Interstitial ordering on the hexagonal lattice of chains, with V₁, V₂, V₄ and W

The infinite hexagonal lattice of chains consists of the integer points (x, y, z), with metric R² = 3x² + 3xy + 3y² + 2z². Each site has an occupation n = 0 or 1, and H = Σ V nᵢnⱼ + Σ W nᵢnⱼnₖ, counting each pair once, with couplings labelled by symmetry class. The particles model guest atoms in the octahedral holes of an hcp metal, ignoring any lower symmetry of the host. W acts on every image of the equilateral triangle (0,0,0), (1,0,0), (0,1,0) (2 per site).

class | R² | example | pairs per site
1 | 2 | (0,0,0) to (0,0,1) | 1
2 | 3 | (0,0,0) to (1,0,0) | 3
4 | 8 | (0,0,0) to (0,0,2) | 1

Bound the least energy per site E₀ at each filling θ from 0 to 1, for (V₁, V₂, V₄, W) = (6, 4, 2, −1), (5, −2, 3, 1), (3, 1, 3, 1), (20, 3, 4, −4) and (20, −5, 1, 6).

With spatial averages θ = ⟨n⟩, P = ⟨nᵢnⱼ⟩ and T = ⟨nᵢnⱼnₖ⟩, the energy per site is E = V₁P₁ + 3V₂P₂ + V₄P₄ + 2WT. An inequality that holds in every state of a small cluster can be averaged over all the cluster's symmetry images. That makes it a linear constraint on these moments in any configuration, periodic or not. Below, a, b, c, … are the values on a cluster's sites, in order, and brackets give the classes of their pairs. Coexisting domains of two structures attain the chord between their points (θ, E). Kanamori's method proves a chord to be E₀ by writing E minus the chord as a sum of nonnegative terms.

For (6, 4, 2, −1), E = 6P₁ + 12P₂ + 2P₄ − 2T. A search of periodic cells suggests these structures, with moments (θ, P₁, P₂, P₄, T):
I: the empty lattice; (0, 0, 0, 0, 0); E = 0
II: particles only where x − y − z ≡ 0 mod 3 (3-site cell); (1/3, 0, 0, 0, 0); E = 0
III: particles only where y + z ≡ 0 mod 2 (2-site cell); (1/2, 0, 1/6, 1/2, 0); E = 3
IV: vacancies only where x − y − z ≡ 0 mod 3 (3-site cell); (2/3, 1/3, 1/3, 1/3, 0); E = 20/3
V: the full lattice; (1, 1, 1, 1, 1); E = 18

On the equilateral triangle a (0,0,0), b (1,0,0), c (0,1,0) [all pairs in class 2; abc in T], ⟨ab(1−c) + ac(1−b) + bc(1−a)⟩ = 3P₂ − 3T, so L₁ = P₂ − T ≥ 0.
Chord I–II is exact, as E = 2L₁ + 6P₁ + 10P₂ + 2P₄ ≥ 0.
On the straight row a (0,0,0), b (0,0,1), c (0,0,2) [ab, bc in class 1; ac in 4], the integer N = a+b+c has ⟨N⟩ = 3θ and ⟨N²⟩ = 3θ + 4P₁ + 2P₄, so (N−1)(N−2) ≥ 0 gives L₂ = 1 − 3θ + 2P₁ + P₄ ≥ 0.
On the sites of L₁, L₃ = ⟨(1−a)(1−b)(1−c)⟩ = 1 − 3θ + 3P₂ − T ≥ 0.
Chord II–III is exact, as E − (18θ − 6) = 2L₂ + 4L₃ + 2P₁ + 2T ≥ 0.
On (0,0,0), (0,0,1) [in class 1], L₄ = ⟨(1−a)(1−b)⟩ = 1 − 2θ + P₁ ≥ 0.
Chord III–IV is exact, as E − (22θ − 8) = 2L₂ + 4L₃ + 2L₄ + 2T ≥ 0.
On (0,0,0), (0,0,2) [in class 4], L₅ = ⟨(1−a)(1−b)⟩ = 1 − 2θ + P₄ ≥ 0.
On (0,0,0), (1,0,0) [in class 2], L₆ = ⟨(1−a)(1−b)⟩ = 1 − 2θ + P₂ ≥ 0.
Chord IV–V is exact, as E − (34θ − 16) = 2L₃ + 6L₄ + 2L₅ + 6L₆ ≥ 0.

So at chemical potential μ the ground state has θ = 1/3 for 0 < μ < 18, θ = 1/2 for 18 < μ < 22 and θ = 2/3 for 22 < μ < 34. A linear program at fixed θ also bounds E₀, starting from the range that the one-site moment leaves each term alone (Fréchet's inequalities). The table gives its bound at the θ of II, III and IV as larger clusters are admitted, and the worst gap there, relative to the 58/27 by which II beats a random arrangement with the same θ, which has E = 58/27.

θ | 1/3 | 1/2 | 2/3 | gap
each term alone (Fréchet) | −2/3 | −1 | 16/3 | 186%
plus L on ≤ 3 sites | 0 | 3 | 20/3 | 0

For (5, −2, 3, 1), E = 5P₁ − 6P₂ + 3P₄ + 2T. The candidates are:
I: θ = 0, E = 0
VI: particles only where z ≡ 0 mod 3 (3-site cell); (1/3, 0, 1/3, 0, 1/3); E = −4/3
VII: particles only where z ≡ 0, 1 mod 4 (4-site cell); (1/2, 1/4, 1/2, 0, 1/2); E = −3/4
VIII: vacancies only where z ≡ 0 mod 3 (3-site cell); (2/3, 1/3, 2/3, 1/3, 2/3); E = 0
V: θ = 1, E = 4

On the sites of L₁, ⟨a(1−b)(1−c) + b(1−a)(1−c) + c(1−a)(1−b)⟩ = 3θ − 6P₂ + 3T, so L₇ = θ − 2P₂ + T ≥ 0.
Chord I–VI is exact, as E + 4θ = 2L₁ + 4L₇ + 5P₁ + 3P₄ ≥ 0.
Chord VI–VII is exact, as E − ((7/2)θ − 5/2) = 2L₁ + (5/2)L₂ + 4L₇ + (1/2)P₄ ≥ 0.
Chord VII–VIII is exact, as E − ((9/2)θ − 3) = 2L₁ + (5/2)L₂ + (1/2)L₅ + 4L₇ ≥ 0.
Chord VIII–V is exact, as E − (12θ − 8) = 2L₁ + 5L₄ + 3L₅ + 4L₇ ≥ 0.
So θ = 1/3 for −4 < μ < 7/2, θ = 1/2 for 7/2 < μ < 9/2 and θ = 2/3 for 9/2 < μ < 12. At θ = 1/3 the linear program's bound, with Fréchet's inequalities always kept, drops from −4/3 to −2 without L₇. No other single L matters there.

For (3, 1, 3, 1), E = 3P₁ + 3P₂ + 3P₄ + 2T. The candidates are:
I: θ = 0, E = 0
II: θ = 1/3, E = 0
IX: particles only where 2y + z ≡ 0, 1 mod 4 (4-site cell); (1/2, 1/4, 1/6, 0, 0); E = 5/4
IV: θ = 2/3, E = 3
V: θ = 1, E = 11

Chord I–II is exact, as E = 3P₁ + 3P₂ + 3P₄ + 2T ≥ 0.
Chord II–IX is exact, as E − ((15/2)θ − 5/2) = (3/2)L₂ + L₃ + (3/2)P₄ + 3T ≥ 0.
Chord IX–IV is exact, as E − ((21/2)θ − 4) = (3/2)L₂ + L₃ + (3/2)L₅ + 3T ≥ 0.
Chord IV–V is exact, as E − (24θ − 13) = 3L₄ + 3L₅ + 7L₆ + 2L₇ ≥ 0.
So θ = 1/3 for 0 < μ < 15/2, θ = 1/2 for 15/2 < μ < 21/2 and θ = 2/3 for 21/2 < μ < 24.

For (20, 3, 4, −4), E = 20P₁ + 9P₂ + 4P₄ − 8T. The candidates are:
I: θ = 0, E = 0
II: θ = 1/3, E = 0
X: particles only where z ≡ 0 mod 2 (2-site cell); (1/2, 0, 1/2, 1/2, 1/2); E = 5/2
VIII: θ = 2/3, E = 26/3
XI: vacancies only at (0,0,0), (0,1,0), with periods (1,1,0), (−1,2,0), (0,0,3) (9-site cell); (7/9, 5/9, 2/3, 5/9, 2/3); E = 14
V: θ = 1, E = 25

Chord I–II is exact, as E = 8L₁ + 20P₁ + P₂ + 4P₄ ≥ 0.
On a (0,0,0), b (1,0,0), c (0,1,0), d (0,0,1), e (1,0,1), f (0,1,1), add these lines, whose means follow the arrows:
  −(a + b + c + d + e + f) → −6θ
  ad + be + cf → 3P₁
  ab + ac + bc + de + df + ef → 6P₂
  −2(abc + def) → −4T
Over 2⁶ states the least sum is −2, so L₈ = 2 − 6θ + 3P₁ + 6P₂ − 4T ≥ 0.
Chord II–X is exact, as E − (15θ − 5) = 6L₁ + 4L₂ + (1/2)L₈ + (21/2)P₁ ≥ 0.
On a (0,0,0), b (1,0,0), c (0,1,0), d (0,0,1), e (1,0,1), f (0,1,1), g (0,0,2), add:
  −(b + c) − 2d − 3(a + e + f + g) → −16θ
  3ad + 2(be + cf) + dg → 8P₁
  3ef + 2(bc + de + df) + ab + ac → 11P₂
  2ag → 2P₄
  eg + fg − (bd + cd) → 0, in a further class 3, with R² = 5
  −4abc − 5def → −9T
Over 2⁷ states the least sum is −6, so L₉ = 6 − 16θ + 8P₁ + 11P₂ + 2P₄ − 9T ≥ 0.
Chord X–VIII is exact, as E − (37θ − 16) = (7/2)L₁ + 3L₂ + 10L₄ + (1/2)L₉ ≥ 0.
On a (0,0,0), b (1,0,0), c (0,1,0), d (0,0,1), e (1,0,1), f (0,1,1), g (0,0,2), k (1,0,2), l (0,1,2), add:
  −2(a + b + c + d + e + f + g + k + l) → −18θ
  ad + be + cf + dg + ek + fl → 6P₁
  ab + ac + bc + de + df + ef + gk + gl + kl → 9P₂
  ag + bk + cl → 3P₄
  −2(abc + def + gkl) → −6T
Over 2⁹ states the least sum is −7, so L₁₀ = 7 − 18θ + 6P₁ + 9P₂ + 3P₄ − 6T ≥ 0.
Chord VIII–XI is exact, as E − (48θ − 70/3) = 6L₁ + 18L₄ + 3L₅ + (1/3)L₁₀ ≥ 0.
Chord XI–V is exact, as E − ((99/2)θ − 49/2) = (15/2)L₁ + (1/2)L₃ + 20L₄ + 4L₅ ≥ 0.
So θ = 1/3 for 0 < μ < 15, θ = 1/2 for 15 < μ < 37, θ = 2/3 for 37 < μ < 48 and θ = 7/9 for 48 < μ < 99/2. At θ = 1/2 the linear program's bound drops from 5/2 to 47/30 without L₂. No other single L matters there.

For (20, −5, 1, 6), E = 20P₁ − 15P₂ + P₄ + 12T. The candidates are:
I: θ = 0, E = 0
XII: particles only at (0,0,0), (0,1,0), with periods (1,1,0), (−1,2,0), (0,0,3) (9-site cell); (2/9, 0, 1/9, 0, 0); E = −5/3
XIII: particles only where 2x − 2y − z ≡ 0, 2 mod 6 (6-site cell); (1/3, 0, 1/6, 1/6, 0); E = −7/3
XIV: particles only where 4x − 4y − z ≡ 0, 2, 4, 6, 9 mod 12 (12-site cell); (5/12, 0, 1/6, 1/4, 0); E = −9/4
III: θ = 1/2, E = −2
IV: θ = 2/3, E = 2
V: θ = 1, E = 18

Chord I–XII is exact, as E + (15/2)θ = (15/2)L₇ + 20P₁ + P₄ + (9/2)T ≥ 0.
On the sites of L₁₀, add:
  ad + be + cf + dg + ek + fl → 6P₁
  −(ab + ac + bc + de + df + ef + gk + gl + kl) → −9P₂
  ag + bk + cl → 3P₄
  2(abc + def + gkl) → 6T
Over 2⁹ states the least sum is −1, so L₁₁ = 1 + 6P₁ − 9P₂ + 3P₄ + 6T ≥ 0.
Chord XII–XIII is exact, as E − (−6θ − 1/3) = 6L₇ + (1/3)L₁₁ + 18P₁ + 4T ≥ 0.
On the sites of L₈, add:
  ad + be + cf → 3P₁
  −(ab + ac + bc + de + df + ef) → −6P₂
  2(abc + def) → 4T
Over 2⁶ states the least sum is −1, so L₁₂ = 1 + 3P₁ − 6P₂ + 4T ≥ 0.
On the sites of L₁₀, add:
  −(d + e + f) → −3θ
  2(ad + be + cf + dg + ek + fl) → 12P₁
  −(de + df + ef) − 2(ab + ac + bc + gk + gl + kl) → −15P₂
  ag + bk + cl → 3P₄
  3(abc + def + gkl) → 9T
Over 2⁹ states the least sum is −3, so L₁₃ = 1 − θ + 4P₁ − 5P₂ + P₄ + 3T ≥ 0.
Chord XIII–XIV is exact, as E − (θ − 8/3) = (5/3)L₁₂ + L₁₃ + 11P₁ + (7/3)T ≥ 0.
Chord XIV–III is exact, as E − (3θ − 7/2) = L₂ + (5/2)L₁₂ + (21/2)P₁ + 2T ≥ 0.
Chord III–IV is exact, as E − (24θ − 14) = L₂ + (21/2)L₄ + (5/2)L₁₂ + 2T ≥ 0.
Chord IV–V is exact, as E − (48θ − 30) = 20L₄ + L₅ + 9L₆ + 12L₇ ≥ 0.
So θ = 2/9 for −15/2 < μ < −6, θ = 1/3 for −6 < μ < 1, θ = 5/12 for 1 < μ < 3, θ = 1/2 for 3 < μ < 24 and θ = 2/3 for 24 < μ < 48. At θ = 1/2 the linear program's bound drops from −2 to −13/6 without L₂ and −5/2 without L₁₂. No other single L matters there.

The searches whose results were kept took 1 s.